A moment bootstrap for the Hubbard model on the triangular bilayer at n = 9/8

Spin-½ electrons move on an infinite two-dimensional lattice with sites A and B in each cell. Each cell's bonds, with the far end's cell offset in brackets, are of two types:
  α: A–A(1,0), B–B(1,0), A–A(0,1), B–B(0,1), A–A(1,1), B–B(1,1), with t = 1
  β (between the layers): A–B, with t = 0.7
Each site has seven bonds.

  H = −Σ_bonds t T_ij + Σ_sites U d_i,

with T_ij = Σ_σ (c†_iσ c_jσ + h.c.), n_i = n_i↑ + n_i↓ and d_i = n_i↑ n_i↓. Here U = 6. There are n = 9/8 electrons per site, or 9/4 per cell, and e is the ground-state energy per site. Which families of operators raise the lower bound on e most?

Bounds on e are rounded outwards (lower ones down, upper ones up). Gaps and percentages come from the rounded bounds.

For any operators O_a, the matrix ⟨O_a† O_b⟩ is positive semidefinite. The expectation values (moments) of a ground state averaged over the symmetries of H obey this. So the least energy of all symmetric moments that do, and that have the given density, is a lower bound, which a sum of squares certifies. Sites are named by position, so B10 is site B of cell (1,0). The equation of motion
  [c↑(A11), H] = −[c↑(A00) + c↑(A01) + c↑(A10) + c↑(A12) + c↑(A21) + c↑(A22)] + 6 n↓(A11) c↑(A11) − 0.7 c↑(B11)
suggests which O to try.

Positive density matrices on single bonds, kept throughout, give e ≥ −4.1119. At that optimum the amplitudes g = ⟨c†_i↑ c_j↑⟩ around a site have Σg² = 7 × 0.4284² ≈ 1.285, above Pauli's limit ⟨n↑⟩(1 − ⟨n↑⟩) = 0.563 × 0.437 ≈ 0.246. Operators are taken from windows: those of radius 0 to 2, counted in bonds, around the site A00 hold 1, 8 and 26 sites. Taking as O every c_i and c†_i in the largest window gives −1.3036. That optimum has Σg² = 6 × 0.157² + 0.149² ≈ 0.170. The site is empty, spin up, spin down or doubly occupied with probabilities 0.006, 0.4315, 0.4315 and 0.131, for which Cauchy–Schwarz allows 0.4315(√0.006 + √0.131)² ≈ 0.083, so no state has these moments. Adding b_iσ = (2n_i,−σ − 1)c_iσ gives −0.7219. With windows of radius 0, 1 and 2 this bound is −4.1119, −0.9875 and −0.7219.

Upper bounds come from trial states. Uncorrelated sites, filled at random so as to minimize just the on-site terms, have energy 0.75. A Hartree–Fock state in a tripled cell (local spins up to 0.35, hardly any net spin) gives e ≤ −0.1599. Separate strips holding 5/7 of the bonds, in matrix-product states of bond dimension 50, give e ≤ −0.0521. A gap is the distance from a lower bound to −0.1599, relative to the energy 0.75 + 0.1599 = 0.9099 gained over the uncorrelated sites.

Each round now tries every remaining family and keeps the best. One-site operators fill the window of radius 2, and the others that of radius 1, which has 13 bonds. Here a pair i, j is a bond; a triple i, j, k is any three connected sites; l is two bonds from i; ñ_i = n_i − 1; S is the spin. Adjoints and all spin components are included. The 3-site ρ is the density matrix of the sites A00 A01 A11, A00 A01 A10, A00 A01 A02 and A00 B00 A01. A ground state also has ⟨[H, O]⟩ = 0, which is tried for number-conserving O of low degree whose equation needs no new moments. Each entry is the rise of the rounded lower bound, in percent of the distance 0.5620 from −0.7219 to the upper bound, and 0 stands for anything under 0.05.
family | new moments at first | round 1 | round 2 | round 3 | round 4 | round 5
{n_i, n_i², S_i, c†_i c_j} | 126 | 0 | 0 | 0 | 0.2 | 0
{c_i c_i, c_i c_j} | 46 | 0 | 0 | 0 | 0.5 | 0
ñ_i c_j | 90 | 3.5 | 0.2 | 0.2 | 1.1 | kept
S_i c_j | 102 | 10.1 | kept | kept | kept | kept
c†_i c_j c_j | 90 | 0.1 | 0.4 | 0.3 | kept | kept
S_i S_j | 20 | 0 | 0 | 0 | 0 | 0
{c†_i b_j, b†_i b_j} | 161 | 0 | 0 | 0 | 0 | 0
ñ_i ñ_j c_k | 694 | 0 | 0 | 0 | 0 | 0.1
S_i c_l | 159 | 0 | 0.9 | kept | kept | kept
3-site ρ | 187 | 0 | 0.1 | 0.1 | 0.3 | 0.1
⟨[H, O]⟩ = 0 | 0 | no equations | no equations | no equations | 0.1 | 1.1
Once ñ_i c_j is in, the gain from ⟨[H, O]⟩ = 0 grows from 0.1% to 1.1%. Once c†_i c_j c_j is in, the gain from ñ_i c_j grows from 0.2% to 1.1%. Most of what ñ_i c_j offered in round 1 is also supplied by S_i c_j.

In the ladder each row adds to those above it. The last columns are some uncertified means at one optimum. Sums and limits use their unrounded values.
added | moments | largest matrix | seconds for this solve alone | lower bound | gap | d_i | T_ij on α | T_ij on β | S_i·S_j on α | S_i·S_j on β | Σg² | its Cauchy–Schwarz limit
bonds only | 18 | 4 | <0.1 | −4.1119 | 434% | 0.272 | 1.714 | 1.714 | −0.343 | −0.343 | 1.285 | 0.238
c_i | 30 | 26 | <0.1 | −1.3036 | 126% | 0.131 | 0.627 | 0.594 | −0.553 | −0.535 | 0.170 | 0.083
b_i | 54 | 52 | <0.1 | −0.7219 | 62% | 0.175 | 0.531 | 0.510 | −0.245 | −0.314 | 0.122 | 0.159
S_i c_j | 156 | 78 | 0.3 | −0.6654 | 56% | 0.186 | 0.529 | 0.558 | −0.075 | −0.086 | 0.124 | 0.173
S_i c_l | 321 | 108 | 0.7 | −0.6606 | 55% | 0.188 | 0.530 | 0.561 | −0.063 | −0.083 | 0.125 | 0.175
c†_i c_j c_j | 458 | 134 | 1 | −0.6590 | 55% | 0.188 | 0.530 | 0.560 | −0.063 | −0.080 | 0.125 | 0.175
ñ_i c_j | 621 | 160 | 2 | −0.6530 | 54% | 0.188 | 0.527 | 0.573 | −0.056 | −0.077 | 0.125 | 0.176
⟨[H, O]⟩ = 0 | 621 | 160 | 2 | −0.6466 | 53% | 0.198 | 0.541 | 0.595 | −0.056 | −0.072 | 0.132 | 0.186
all the others at once | 2052 | 241 | 17 | −0.6447 | 53% | 0.198 | 0.541 | 0.596 | −0.057 | −0.072 | 0.132 | 0.186
A spin with seven neighbours has Σ_j S_i·S_j ≥ −2.25. In the row 'b_i', a site holds a spin with probability 0.775, which allows −1.744, yet the sum is −1.782. The later rows respect this to 0.01.

From the bound −0.6466 after round 5, leaving out c_i costs 0.3622; b_i costs 0.2160; S_i c_j costs 0.0425; c†_i c_j c_j costs 0.0129; ñ_i c_j costs 0.0117; ⟨[H, O]⟩ = 0 costs 0.0064; S_i c_l costs 0.0032.

The gap 0.4848 of the best bound splits among the terms of H by the difference of their uncertified means:
term | coefficient per site | mean in the bound | in the best trial state | part of the gap
d_i | 6 | 0.1981 | 0.1925 | −0.034
T_ij on α bonds | −3 | 0.5414 | 0.3929 | 0.446
T_ij on β bonds | −0.35 | 0.5964 | 0.3891 | 0.073

Result: −0.6447 ≤ e ≤ −0.1599, a gap of 53%.